Ground-state bootstrap of an anharmonic well in a magnetic field

A spinless particle of unit mass and charge moves in ℝ³, with ħ = 1, in a uniform field B = 0.5 along z. H = ½(p − A)² + V, with A = ½B(−y, x, 0) and
  V = (x² − 2)² + 3y² + x²y² + 0.25z² + 2x²z².
Bound the ground energy E₀ on both sides.

Bounds, including those on trial energies, are rounded outwards (lower ones down, upper ones up). Widths and growth factors come from the printed numbers.

Expanded,
  H = 0.5p_x² + 0.5p_y² + 0.5p_z² − 0.25xp_y + 0.25yp_x + x⁴ + x²y² + 2x²z² − 3.96875x² + 3.03125y² + 0.25z² + 4.
Means are averaged over the symmetries z → −z; (x, y) → (−x, −y); y → −y with complex conjugation. The equations of motion are
  i[H, x] = p_x + 0.25y
  i[H, y] = p_y − 0.25x
  i[H, z] = p_z
  i[H, p_x] = 0.25p_y − 4x³ − 2xy² − 4xz² + 7.9375x
  i[H, p_y] = −0.25p_x − 2x²y − 6.0625y
  i[H, p_z] = −4x²z − 0.5z
and stationarity gives
  O = xy: ⟨xp_y⟩ + ⟨yp_x⟩ − 0.25⟨x²⟩ + 0.25⟨y²⟩ = 0
  O = xp_x: (16⟨p_x²⟩ + 4⟨xp_y⟩ + 4⟨yp_x⟩ − 64⟨x⁴⟩ − 32⟨x²y²⟩ − 64⟨x²z²⟩ + 127⟨x²⟩)/16 = 0
  O = yp_y: (16⟨p_y²⟩ − 4⟨xp_y⟩ − 4⟨yp_x⟩ − 32⟨x²y²⟩ − 97⟨y²⟩)/16 = 0
  O = zp_z: ⟨p_z²⟩ − 4⟨x²z²⟩ − 0.5⟨z²⟩ = 0
No operator lowers the ground energy, so ⟨O†[H, O]⟩ ≥ 0:
  O = x − iy: −⟨xp_y⟩ + ⟨yp_x⟩ + 0.25⟨x²⟩ + 0.25⟨y²⟩ + 1 ≥ 0
  O = p_x + ip_y: (−4⟨p_x²⟩ − 4⟨p_y²⟩ + 64⟨x³p_y⟩ − 32⟨x²yp_x⟩ + 32⟨xy²p_y⟩ + 64⟨xz²p_y⟩ − 127⟨xp_y⟩ − 97⟨yp_x⟩ + 112⟨x²⟩ + 16⟨y²⟩ + 32⟨z²⟩ − 15)/16 ≥ 0
  O = p_x − ip_y: (4⟨p_x²⟩ + 4⟨p_y²⟩ − 64⟨x³p_y⟩ + 32⟨x²yp_x⟩ − 32⟨xy²p_y⟩ − 64⟨xz²p_y⟩ + 127⟨xp_y⟩ + 97⟨yp_x⟩ + 112⟨x²⟩ + 16⟨y²⟩ + 32⟨z²⟩ − 15)/16 ≥ 0
  O = p_x − ix: (−32⟨p_x²⟩ + 8⟨xp_y⟩ − 8⟨yp_x⟩ − 128⟨x⁴⟩ − 64⟨x²y²⟩ − 128⟨x²z²⟩ + 446⟨x²⟩ + 32⟨y²⟩ + 64⟨z²⟩ − 111)/32 ≥ 0
  O = p_z − iz: −⟨p_z²⟩ − 4⟨x²z²⟩ + 2⟨x²⟩ − 0.5⟨z²⟩ + 0.75 ≥ 0
Products of x and p are Weyl-ordered.

The lowest Landau level and V ≥ 0 give E₀ ≥ 0.25. With mixed moments, H equals 1.1 + x²y² + 2x²z² + Σ v†Gv, where the positive pivots of G's Gaussian elimination show that it is a sum of squares:
  v = (x², 1), G = [1, −2.019375; −2.019375, 4.3], pivots ≈ 1.0, 0.22
    v†Gv = x⁴ − 4.03875x² + 4.3
  v = (p_y, ip_x, iy, x), G = [0.5, −0.1, −1, −0.125; −0.1, 0.5, 0.125, 0.1; −1, 0.125, 3.03125, 0.3; −0.125, 0.1, 0.3, 0.07], pivots ≈ 0.50, 0.48, 1.0, 0.023
    v†Gv = 0.5p_x² + 0.5p_y² − 0.25xp_y + 0.25yp_x + 0.07x² + 3.03125y² − 1.1
  v = (ip_z, z), G = [0.5, 0.3; 0.3, 0.25], pivots ≈ 0.50, 0.070
    v†Gv = 0.5p_z² + 0.25z² − 0.3
So E₀ ≥ 1.1.

By themselves, squares O†O with O above weight 2 add nothing, since their leading terms can't cancel. They count in the rows that impose both ⟨O†O⟩ ≥ 0 and ⟨O†[H, O]⟩ ≥ 0. The weights are 1 for x, y and z and 2 for each momentum. The table has the least and greatest ⟨H⟩ that the constraints allow, for all O up to a weight, from exactly checked semidefinite duals. The width between them is relative to E₀ − min V ≈ 4.51.

constraints | free moments | lower | upper | width | seconds
squares only | 14 | 1.66 | none | — | 0.1
both, weight 2 | 13 | 1.66 | 5.96 | 0.95 | 0.2
both, weight 3 | 34 | 4.30 | 5.19 | 0.20 | 0.4
both, weight 4 | 71 | 4.5004 | 4.62 | 0.027 | 2
both, weight 5 | 139 | 4.50543 | 4.5154 | 0.0022 | 24
both, weight 6 | 245 | 4.5056018 | 4.505618 | 3.6×10⁻⁶ | 270

A trial state with 24 oscillator states a mode gives E₀ ≤ 4.5056073. With constraints left out at weight 4, each bound's distance from the opposite end of the best interval, [4.5056018, 4.5056073], grows by the factor in brackets:

restriction | lower | upper
momenta appear in no product | 4.08 (×82) | 5.72 (×11)
no product of two momenta | 4.462 (×8.4) | 4.76 (×2.2)
no O above weight 2 mixes variables | 4.35 (×30) | 5.11 (×5.3)
⟨O†[H, O]⟩ ≥ 0 only to weight 3, stationarity kept | 4.30 (×39) | 5.19 (×6.0)
⟨O†O⟩ only to weight 3 | 4.416 (×17) | 4.83 (×2.8)

With ⟨H⟩ at most the trial state's energy, the constraints bound other means, beside uncertified values.

mean of | certified at weight 4 | an optimum with squares only
L = xp_y − yp_x | [0.215, 0.238] | 0.37
x² + y² | [1.373, 1.432] | 2.22
x² − y² | [1.028, 1.088] | 1.81
(x² + y²)² | [2.77, 2.93] | not fixed

The trial states (x + iy)ᵐ exp(−(x² + y²)/4v − z²/1.16) have energies
  m = 0: 0.25/v + 52241/11600 − 0.3575v + 4v² ≤ 5.579 at v = 0.33
  m = 1: 0.5/v + 49341/11600 − 0.715v + 12v² ≤ 6.780 at v = 0.29
At B = 0, weight 4 and a trial state put the ground energy in [4.4837, 4.4901], so the diamagnetic shift is in [0.01550, 0.02191]. In other fields, at weight 4:

B | E₀ | ⟨xp_y − yp_x⟩
0.25 | [4.48, 4.63] | [0.099, 0.149]
0.75 | [4.52, 4.63] | [0.31, 0.44]
1 | [4.547, 4.643] | [0.42, 0.58]